Contact wells on a line

(a) A particle on the line has H = −d²/dx² − Σgᵢδ(x − xᵢ) (ħ²/2m = 1), with g = (2, 1, 2, 1/2, 1/2) at the points 0, 1, 3, 4, 6. Enclose the lowest energy E₀.
(b) As in (a), with g = (2, 3, 2, 1/2, 1/2).

Bounds are rounded outwards (lower ones down, upper ones up). Gaps and percentages come from the rounded numbers as printed.

(a) At fixed values v on the wells, the least ∫(ψ′² + κ²ψ²) is κv·Mv. A stretch of length L adds coth κL to M's diagonal at both ends and −1/sinh κL between them, and a half-line adds 1. So E₀ ≥ −κ² exactly when κM − diag g ≥ 0, and as no off-diagonal entry is positive it is enough that κ(Mv)ᵢ ≥ gᵢvᵢ for one positive v. Rational e^κ makes M rational.

κ = ln 4 gives (coth, 1/sinh) = (17/15, 8/15) for L = 1 and (257/255, 32/255) for L = 2. With v = (1, 1, 1, 1, 1),
  (8/5) ln 4 ≥ 2, as (Mv)₁ = 32/15 − 8/15 = 8/5
  (126/85) ln 4 ≥ 1, as (Mv)₂ = −8/15 + 182/85 − 32/255 = 126/85
  (126/85) ln 4 ≥ 2, as (Mv)₃ = −32/255 + 182/85 − 8/15 = 126/85
  (126/85) ln 4 ≥ 1/2, as (Mv)₄ = −8/15 + 182/85 − 32/255 = 126/85
  (32/17) ln 4 ≥ 1/2, as (Mv)₅ = −32/255 + 512/255 = 32/17
so E₀ ≥ −ln²4 > −1.922.

κ = ln(10/3) gives (coth, 1/sinh) = (109/91, 60/91) for L = 1 and (10081/9919, 1800/9919) for L = 2. With v = (5, 4, 4, 2, 1),
  (760/91) ln(10/3) ≥ 10, as (Mv)₁ = 1000/91 − 240/91 = 760/91
  (47948/9919) ln(10/3) ≥ 4, as (Mv)₂ = −300/91 + 87848/9919 − 7200/9919 = 47948/9919
  (67568/9919) ln(10/3) ≥ 8, as (Mv)₃ = −7200/9919 + 87848/9919 − 120/91 = 67568/9919
  (1228/763) ln(10/3) ≥ 1, as (Mv)₄ = −240/91 + 43924/9919 − 1800/9919 = 1228/763
  (16400/9919) ln(10/3) ≥ 1/2, as (Mv)₅ = −3600/9919 + 20000/9919 = 16400/9919
so E₀ ≥ −ln²(10/3) > −1.450.

κ = ln 3 gives (coth, 1/sinh) = (5/4, 3/4) for L = 1 and (41/40, 9/40) for L = 2. Then v = (3, 2, 2, 1, 0) has Mv = (21/4, 37/20, 67/20, 31/40, −9/40), and κv·Mv = (63/4 + 37/10 + 67/10 + 31/40) ln 3 < 18 + 4 + 8 + 1/2 = Σgv². So E₀ ≤ −ln²3 < −1.206.

So −1.450 ≤ E₀ ≤ −1.206, a gap of 19% of |E₀|. Numerically (uncertified) E₀ ≈ −1.2725. On the same scale the lower bounds −1.922 and −1.450 miss it by 51% and 14%, and the upper by 5.2%.

(b) κ = ln 7 gives (coth, 1/sinh) = (25/24, 7/24) for L = 1 and (1201/1200, 49/1200) for L = 2. With v = (1, 1, 1, 1, 1),
  (7/4) ln 7 ≥ 2, as (Mv)₁ = 49/24 − 7/24 = 7/4
  (171/100) ln 7 ≥ 3, as (Mv)₂ = −7/24 + 817/400 − 49/1200 = 171/100
  (171/100) ln 7 ≥ 2, as (Mv)₃ = −49/1200 + 817/400 − 7/24 = 171/100
  (171/100) ln 7 ≥ 1/2, as (Mv)₄ = −7/24 + 817/400 − 49/1200 = 171/100
  (49/25) ln 7 ≥ 1/2, as (Mv)₅ = −49/1200 + 2401/1200 = 49/25
so E₀ ≥ −ln²7 > −3.787.

κ = ln 5 gives (coth, 1/sinh) = (13/12, 5/12) for L = 1 and (313/312, 25/312) for L = 2. With v = (6, 12, 2, 1, 1),
  (15/2) ln 5 ≥ 12, as (Mv)₁ = 25/2 − 5 = 15/2
  (3491/156) ln 5 ≥ 36, as (Mv)₂ = −5/2 + 651/26 − 25/156 = 3491/156
  (109/39) ln 5 ≥ 4, as (Mv)₃ = −25/26 + 217/52 − 5/12 = 109/39
  (61/52) ln 5 ≥ 1/2, as (Mv)₄ = −5/6 + 217/104 − 25/312 = 61/52
  (25/13) ln 5 ≥ 1/2, as (Mv)₅ = −25/312 + 625/312 = 25/13
so E₀ ≥ −ln²5 > −2.591.

κ = ln(9/2) gives (coth, 1/sinh) = (85/77, 36/77) for L = 1 and (6577/6545, 648/6545) for L = 2. Then v = (1, 1, 0, 0, 0) has Mv = (18/11, 10742/6545, −648/6545, 0, 0), and κv·Mv = (18/11 + 10742/6545) ln(9/2) < 2 + 3 = Σgv². So E₀ ≤ −ln²(9/2) < −2.262.

So −2.591 ≤ E₀ ≤ −2.262, a gap of 13% of |E₀|. Numerically (uncertified) E₀ ≈ −2.5756. On the same scale the lower bounds −3.787 and −2.591 miss it by 47% and 0.60%, and the upper by 12%.